Lehmann's bounds on three ¹Σ⁺ levels of Be₂H⁷⁺ (line with spacings R and 3R/2, R = 0.8 bohr)

Two electrons move in the continuum around fixed nuclei: Be(1), Be(2) and H lie on a line in that order, with spacings R and 3R/2, where R = 0.8. In atomic units Ĥ = h₁ + h₂ + 1/r₁₂, with h = −∇²/2 − 4/r_Be(1) − 4/r_Be(2) − 1/r_H. Energies omit the nuclear repulsion, 16/0.8 + 4/1.2 + 4/2 ≈ 25.333. The point group is C∞v, of whose rotations about the z axis only multiples of 45° are used to sort the states. In the sector ¹Σ⁺ (totally symmetric), the levels are E₀ ≤ E₁ ≤ …, with each multiplet counted once. Enclose the lowest few together.

Energy bounds are rounded outwards (lower ones and ρ down, upper ones up), and certified gaps are rounded up. Heights above E₀ and their percentages come from the printed bounds.

The states of h below −1.9 are counted by the eigenvalues above 1 of its Birman–Schwinger kernel. Expanding that in 1950 Sturmians, with a bound on the rest, shows that eigenvalue number 31 is at most 0.984, so there are only 30: 10×σ + 6×π + 3×δ + φ. Gaussian orbitals |i⟩ approximate those, and 3×σ + 2×π more allow for correlation. Bounds on their residuals prove h ≥ Σ eᵢ|i⟩⟨i| − 1.9(1 − P), where P projects on all 37. These are the main ones used below, with their radius about the centre of charge, their mean inverse distance from each kind of centre (which shows where they sit) and their e:

orbital | √⟨r²⟩ | ⟨1/r_Be(1)⟩ | ⟨1/r_Be(2)⟩ | ⟨1/r_H⟩ | e
1σ | 0.523 | 2.54 | 2.85 | 0.67 | −14.798
2σ | 0.636 | 2.95 | 2.66 | 0.67 | −11.921
3σ | 1.25 | 0.82 | 1.24 | 1.18 | −5.854
4σ | 1.3 | 1.19 | 0.99 | 0.82 | −5.086
5σ | 1.4 | 1.14 | 1.04 | 0.51 | −4.600
6σ | 2.0 | 0.66 | 0.81 | 0.99 | −3.225

Without repulsion a configuration has its bare energy, the sum of its e. A state with an electron outside P is only known to lie above −14.798 − 1.9 = −16.698, a ceiling on every bound from these orbitals. Bazley's projection restores part of the repulsion: by Cauchy–Schwarz, 1/r₁₂ is at least the operator that is (Q r₁₂ Q)⁻¹ on a set Q of configurations and 0 elsewhere, so that replacement lowers every level.

Alone in Q, a configuration is lifted by 1/⟨r₁₂⟩, which is less than its true ⟨1/r₁₂⟩, while the others stay at their bare energies. The lowest few are:

sector | configuration | bare | ⟨r₁₂⟩ | bare + 1/⟨r₁₂⟩ | ⟨1/r₁₂⟩
¹Σ⁺ | (1σ)² | −14.798 − 14.798 = −29.596 | 0.6486 | −28.05 | 2.06
¹Σ⁺ | 1σ 2σ | −14.798 − 11.921 = −26.719 | 0.5170 | −24.78 | 2.63
¹Σ⁺ | (2σ)² | −11.921 − 11.921 = −23.842 | 0.7574 | −22.52 | 1.96
¹Σ⁺ | 1σ 3σ | −14.798 − 5.854 = −20.652 | 1.297 | −19.88 | 1.06
¹Σ⁺ | 1σ 4σ | −14.798 − 5.086 = −19.884 | 1.263 | −19.09 | 1.04
¹Σ⁺ | 1σ 5σ | −14.798 − 4.600 = −19.398 | 1.349 | −18.66 | 1.05
¹Σ⁺ | 1σ 6σ | −14.798 − 3.225 = −18.023 | 1.977 | −17.52 | 0.744

That projection supplies a ρ ≤ Eₙ. Take the lowest n Ritz functions ψ of K correlated Gaussians, with upper bounds λ and residuals r = (Ĥ − λ)ψ. If their matrix of (Ĥ − x)(Ĥ − ρ) has k negative eigenvalues, then at least k levels lie between x and ρ, so Eₙ₋ₖ > x. That is Lehmann's bound. Even with half its kinetic energy, h is certified to stay above −24. So with T the electrons' kinetic energy and any s > 0, Ĥ + c ≥ (T + s)/2 for c = 48 + s/2. Dividing the product by Ĥ + c gives a weighted bound, in which (ρ + c)μ takes the place of ‖r‖² when x is near λ, for a certified μ ≥ 2⟨r|(T + s)⁻¹|r⟩. For comparison, "one by one" estimates the gap from applying that to single functions from the top down, each taking as its ρ the better of the result for the level above and Bazley's bound on it.

¹Σ⁺ has 13·14/2 (σ⊗σ) + 8·9/2 (π⊗π) + 3·4/2 (δ⊗δ) + 1·2/2 (φ⊗φ) = 134 configurations. With Q made from the lowest orbitals:

orbitals | size of Q | E₀ ≥ | E₁ ≥ | E₂ ≥ | E₃ ≥
1 | 1 | −28.055 | −26.719 | −23.842 | −20.652
2 | 3 | −27.957 | −24.780 | −22.373 | −20.652
4 | 4 | −27.945 | −24.780 | −22.371 | −20.652
5 | 7 | −27.914 | −24.771 | −22.361 | −19.884
7 | 16 | −27.900 | −24.704 | −22.307 | −19.822
13 | 22 | −27.895 | −24.697 | −22.304 | −19.821
18 | 47 | −27.883 | −24.677 | −22.282 | −19.783
30 | 83 | −27.875 | −24.663 | −22.268 | −19.771
33 | 101 | −27.852 | −24.584 | −22.204 | −19.767
37 | 134 | −27.773 | −24.461 | −22.104 | −19.708

Take n = 3, ρ = −19.708, s = 10 and c = 53. In brackets is each Ritz value's gap to its weighted lower bound, with both rounded outwards:

K | λ₀ | λ₁ | λ₂ | seconds
12 | −27.518 (1.524) | −24.067 (3.395) | −21.686 (4.312) | 0.4
24 | −27.627 (0.290) | −24.178 (0.510) | −21.878 (1.225) | 0.9
48 | −27.652 (0.048) | −24.204 (0.105) | −21.909 (0.251) | 2.1
96 | −27.6564 (0.0054) | −24.209 (0.013) | −21.916 (0.030) | 6.9
192 | −27.65693 (0.00054) | −24.2104 (0.0014) | −21.9169 (0.0030) | 25
384 | −27.656974 (0.000050) | −24.21054 (0.00013) | −21.91702 (0.00032) | 110

At K = 384, the certified gaps compare with the estimates from the matrix's diagonal alone:

level | ‖r‖²/(ρ − λ) | unweighted gap | μ(ρ + c)/(ρ − λ) | weighted gap | one by one
E₀ | 1.99/7.948974 ≈ 0.25 | 0.26 | 1.17×10⁻⁵·33.292/7.948974 ≈ 4.9×10⁻⁵ | 0.000050 | 9.8×10⁻⁵
E₁ | 1.80/4.50254 ≈ 0.40 | 0.41 | 1.65×10⁻⁵·33.292/4.50254 ≈ 0.00012 | 0.00013 | 0.00022
E₂ | 2.52/2.20902 ≈ 1.1 | 1.2 | 2.04×10⁻⁵·33.292/2.20902 ≈ 0.00031 | 0.00032 | 0.00031

level | leading configurations (uncertified) | best enclosure | height above E₀
E₀ | (1σ)² 98% | [−27.657024, −27.656974] | —
E₁ | 1σ 2σ 98% | [−24.21067, −24.21054] | [3.446304, 3.446484] (±0.0026%)
E₂ | (2σ)² 96% | [−21.91734, −21.91702] | [5.739634, 5.740004] (±0.0032%)